A particle in an octomino

· · · · A ·
· · · · B C
D E F G H ·

A to H are unit squares. Bound the lowest eigenvalue λ of the continuum −∇² in the lettered region, with ψ = 0 on its walls. Then bound the probabilities of some well-occupied squares.

Bounds, including those on probabilities, are rounded outwards (lower ones down, upper ones up). Gaps and the probabilities' ranges come from the printed bounds.

Enlarging the region lowers λ, so the enclosing 6×3 box gives λ ≥ π²(1/36 + 1/9) ≥ 1.370. Rounding it into a disc of the same area 8 also lowers it (Faber–Krahn), so λ ≥ 2.4048²π/8 ≥ 2.271. Along a wall-to-wall chord of length ℓ, the kinetic energy is at least π²/ℓ² per unit probability. Summed over the axis-parallel chords through a point, 1/ℓ² is 1/25 + 1/9 = 34/225 in H; 1/9 + 1/4 = 13/36 in B; 1/25 + 1 = 26/25 in D, E, F and G; 1/9 + 1 = 10/9 in A; 1/4 + 1 = 5/4 in C. So λ ≥ 34π²/225 ≥ 1.491.

The inscribed 5×1 rectangle DEFGH gives λ ≤ 26π²/25 ≤ 10.27. A better trial state mixes the normalized ground states of three rectangles, each extended by zero: u₁ on DEFGH (5×1, level 10.27), u₂ on ABH (1×3, level 10.97) and u₃ on BC (2×1, level 12.34). Where they overlap, (∫uᵢuⱼ, ∫∇uᵢ·∇uⱼ) is (0.0624, 0.0931) for u₁u₂; (0.429, 1.54) for u₂u₃. These are rounded to the safe side, and ψ = 4u₁ + 10u₂ + 7u₃ has ∫ψ² ≥ 230.052 and ∫|∇ψ|² ≤ 2089.028, so λ ≤ 9.081.

Hersch's method gives each shared edge its own number p, and adds p∫ψ² over that edge to the energy on one side and −p∫ψ² on the other, which changes nothing in total. Each square then separates into intervals with these Robin coefficients at their ends (∞ at walls), and λ is at least the lowest square's level. The table gives each interval's two coefficients and its ground state, with rounded constants and coordinates measured within the square, and adds up the exact levels, each rounded down.

square | x ends: ground state | y ends: ground state | level ≥
A | (∞, ∞): sin(πx) | (−1.9, ∞): sinh(1.80(1−y)) | 9.86 − 3.24 = 6.62
B | (∞, 1.9): sin(2.27x) | (0.3, 1.9): sin(1.23(1−y) + 0.58) | 5.14 + 1.52 = 6.66
C | (−1.9, ∞): sinh(1.80(1−x)) | (∞, ∞): sin(πy) | −3.24 + 9.86 = 6.62
D | (∞, −1.9): sinh(1.80x) | (∞, ∞): sin(πy) | −3.24 + 9.86 = 6.62
E | (1.9, −1.8): sinh(1.80x + 1.8) | (∞, ∞): sin(πy) | −3.24 + 9.86 = 6.62
F | (1.8, −1.7): sinh(1.70x + 1.8) | (∞, ∞): sin(πy) | −2.88 + 9.86 = 6.98
G | (1.7, −1.7): exp(1.7x) | (∞, ∞): sin(πy) | −2.89 + 9.86 = 6.97
H | (1.7, ∞): sin(2.22(1−x)) | (∞, −0.3): sin(1.35y) | 4.94 + 1.82 = 6.76

Hence λ ≥ 6.62, set by A, C, D and E. Subdividing tightens this. Each row below uses the optimal p on its grid for the lower bound, and Rayleigh–Ritz with piecewise biquadratic functions for the upper one. Graded parts grow as 1:3:5:… from both ends.

parts per side | numbers p | functions | lower | upper | gap/upper | time
1 | 7 | 15 | 6.71 | 8.00 | 16% | 7 ms
2 equal | 46 | 93 | 7.06 | 7.88 | 10% | 10 ms
4 equal | 220 | 441 | 7.40 | 7.80 | 5.1% | 30 ms
8 equal | 952 | 1905 | 7.59 | 7.77 | 2.3% | 80 ms
8 graded | 952 | 1905 | 7.667 | 7.752 | 1.1% | 90 ms
16 graded | 3952 | 7905 | 7.724 | 7.749 | 0.32% | 0.4 s

The certificate's 6.62 closes 79% of the gap between Faber–Krahn's 2.271 and the upper bound 7.749.

Add a potential ±v where the ground state has probability P. As a trial state it gives λ(±v) ≤ λ ± vP, so with λ ≤ 7.749, Hersch's lower bounds on λ(+v) and λ(−v) confine P.

place | v | λ(+v) ≥ | λ(−v) ≥ | proved range of P | best trial state
B | 1 | 8.235 | 7.119 | 48.6% to 63.0% | 56.2%
H | 1 | 7.903 | 7.451 | 15.4% to 29.8% | 22.3%
C | 2 | 7.889 | 7.446 | 7.0% to 15.2% | 10.7%
A | 2 | 7.809 | 7.552 | 3.0% to 9.9% | 6.2%